Spectral gap of wires joined as an octahedron

The wires are AB, AC, AD, DE of length 2; AE, BC, BD, BF, CE, CF, DF, EF of length 3. The Hamiltonian is −d²/dx², with ψ continuous and outgoing slopes that add up to zero at each vertex, so λ₁ = 0. Bound the gap λ₂. How far does it rise when two vertices are merged?

Bounds are rounded outwards (lower ones down, upper ones up). Percentages and ratios come from the printed bounds.

The closed walk AEFDECFBDACBA uses every wire once, so the graph can be cut open into a ring of length 32: λ₂ ≥ π²/256 ≥ 0.0385.

From above, take ψ linear on each wire, with A = 5, B = 11, C = 4, D = −2, E = −9, F = −7.

wire | ℓ | ∫ψ′² | ∫ψ | ∫ψ²
AB | 2 | 18 | 16 | 134
AC | 2 | 1/2 | 9 | 122/3
AD | 2 | 49/2 | 3 | 38/3
AE | 3 | 196/3 | −6 | 61
BC | 3 | 49/3 | 45/2 | 181
BD | 3 | 169/3 | 27/2 | 103
BF | 3 | 108 | 6 | 93
CE | 3 | 169/3 | −15/2 | 61
CF | 3 | 121/3 | −9/2 | 37
DE | 2 | 49/2 | −11 | 206/3
DF | 3 | 25/3 | −27/2 | 67
EF | 3 | 4/3 | −24 | 193
all | 32 | 2519/6 | 7/2 | 1052

With its mean removed, λ₂ ≤ (2519/6)/(1052 − (7/2)²/32) = 14656/36711 ≤ 0.3993.

On all such functions, ∫ψ′² − 0.39∫ψ² has the diagonal (0.6633, 0.07, 0.07, 0.3667, 0.07, −0.2267) and the off-diagonals −0.63 for ℓ = 2 and −0.5283 for ℓ = 3. Of its pivots 0.663, −0.528, 1.87, 0.434, 0.102, 0.098, one is negative, so these functions' gap exceeds 0.39. The rest of a general ψ vanishes at the vertices, adds its energy without a cross term, and costs at least π²/9. By Cauchy–Schwarz, 1/λ₂ ≤ 1/0.39 + 9/π², so λ₂ ≥ 0.2876. Dividing the wires into equal elements, the same two arguments give:

length | nodes | lower | upper | width/upper | time
1 | 26 | 0.324 | 0.336 | 3.6% | 1 ms
1/2 | 58 | 0.3264 | 0.3292 | 0.85% | 3 ms
1/4 | 122 | 0.32684 | 0.32753 | 0.21% | 8 ms
1/8 | 250 | 0.32693 | 0.32711 | 0.055% | 40 ms

On a wire of length ℓ, a solution of energy k² is fixed by its end values, which allows an exact count. The number of levels below k² is Σ⌊kℓ/π⌋ plus the number of negative Gaussian pivots of the vertex matrix with diagonal Σ cot kℓ and off-diagonals −1/sin kℓ.

Here every kℓ is below π, so only the pivots count.

k | pivots, A to F | count
0.5718 | 1.22, −0.971, 3.15, 0.637, 0.021, 0.0013 | 1
0.57181 | 1.22, −0.971, 3.15, 0.637, 0.021, −0.00014 | 2

The count alone gives 0.326955 ≤ λ₂ ≤ 0.326967, and its lower bound is 8.5 times the first one.

Merging is one constraint, so the new gap lies between λ₂ and λ₃. The same count gives λ₃ ≤ 0.3362, and is repeated for eight of the 15 pairs, starting where the trial ψ differs most.

merged | trial ψ at its vertices | new λ₂ ≥ | new λ₂ ≤ | change of midpoint
B with E | 11, −9 | 0.33511 | 0.33512 | +2.5%
A with E | 5, −9 | 0.33593 | 0.33594 | +2.7%
C with E | 4, −9 | 0.33587 | 0.33588 | +2.7%
C with F | 4, −7 | 0.32835 | 0.32836 | +0.43%
B with C | 11, 4 | 0.33159 | 0.33160 | +1.4%
A with B | 5, 11 | 0.33078 | 0.33079 | +1.2%
D with F | −2, −7 | 0.32737 | 0.32738 | +0.13%
A with C | 5, 4 | 0.32697 | 0.32698 | +0.004%

Among these, the largest rise is 2.7%, for A with E.